Frustrating spins 1 on a 7-site fragment of the face-centred cubic lattice

All 7 sites have spin s = 1. H = Σ J Sᵢ·Sⱼ over 8 bonds:
J = 1 on 1–2, 2–5, 3–5, 4–5, 5–6, 6–7
J = x on 3–6, 4–6
As x rises from 0, bound the first point x* at which the ground state's total spin changes.

Bounds are rounded outwards (lower ones down, upper ones up), and the intercepts and slopes of the states' lines are rounded up.

Write H = A + xB. For x ≤ 0, Lieb–Mattis applies to the sublattices {1,5,7} and {2,3,4,6}, of spins 3×1 = 3 and 4×1 = 4, so S = 1. Let E be the lowest energy with S = 1, and F that of the other 7 sectors. Certified diagonalization (<0.1 s) gives, at x = 0:
S | multiplets | energy ≥ | slope ⟨B⟩ ≤
0 | 36 | −7.248 | 0.861
1 | 91 | −8.177 | 1.589
2 | 105 | −7.592 | 1.504
3 | 84 | −6.696 | 1.484
4 | 49 | −5.148 | 1.701
The 3 sectors left out have energy ≥ −3.238.

Split B into solvable pieces, with S(…) summing spins:
  S₆·S(3,4) ≥ −1×(2 + 1) = −3
So B ≥ −3. By Weyl, F ≥ −7.592 − 3x while E's state at x = 0 gives E ≤ −8.176 + 1.589x, so x* ≥ 0.584/4.589 ≥ 0.127.

E and F are concave, so they lie above their chords and below their states' lines ⟨A⟩ + x⟨B⟩. The spin holds while one of E's lines is under F's chords, and has changed once one of F's lines is under E's chords.
x = 2: E ≥ −11.296 with line −5.682 − 2.806x, and F ≥ −10.826 (S = 2) with line −5.182 − 2.821x.
  −8.176 + 1.589x minus F's chord is −0.584 at 0 and 5.828 at 2, so x* ≥ 2×0.584/6.412 ≥ 0.18.
x = 1: E ≥ −8.667 with line −6.361 − 2.305x, and F ≥ −8.166 (S = 2) with line −5.802 − 2.363x.
  −8.176 + 1.589x minus F's chord is −0.584 at 0 and 1.579 at 1, so x* ≥ 1×0.584/2.163 ≥ 0.26.
x = 0.5: E ≥ −7.795 with line −7.443 − 0.7x, and F ≥ −7.253 (S = 2) with line −6.857 − 0.789x.
  [0, 0.5] is safe: at worst, where two of E's lines meet at 0.733/2.289, −7.667 < −7.375.
  [0.5, 1] is safe: at worst, where two of E's lines meet at 1.082/1.605, −7.914 < −7.571.
  [1, 2] is safe: at worst, where two of E's lines meet at 0.679/0.501, −9.484 < −9.112.

So S = 1 for every x up to 2, and x* is larger, if it exists. Classical spins start to cant near 0.333. Further diagonalization finds a ground state with S = 1 at x = 3, 5 and 10.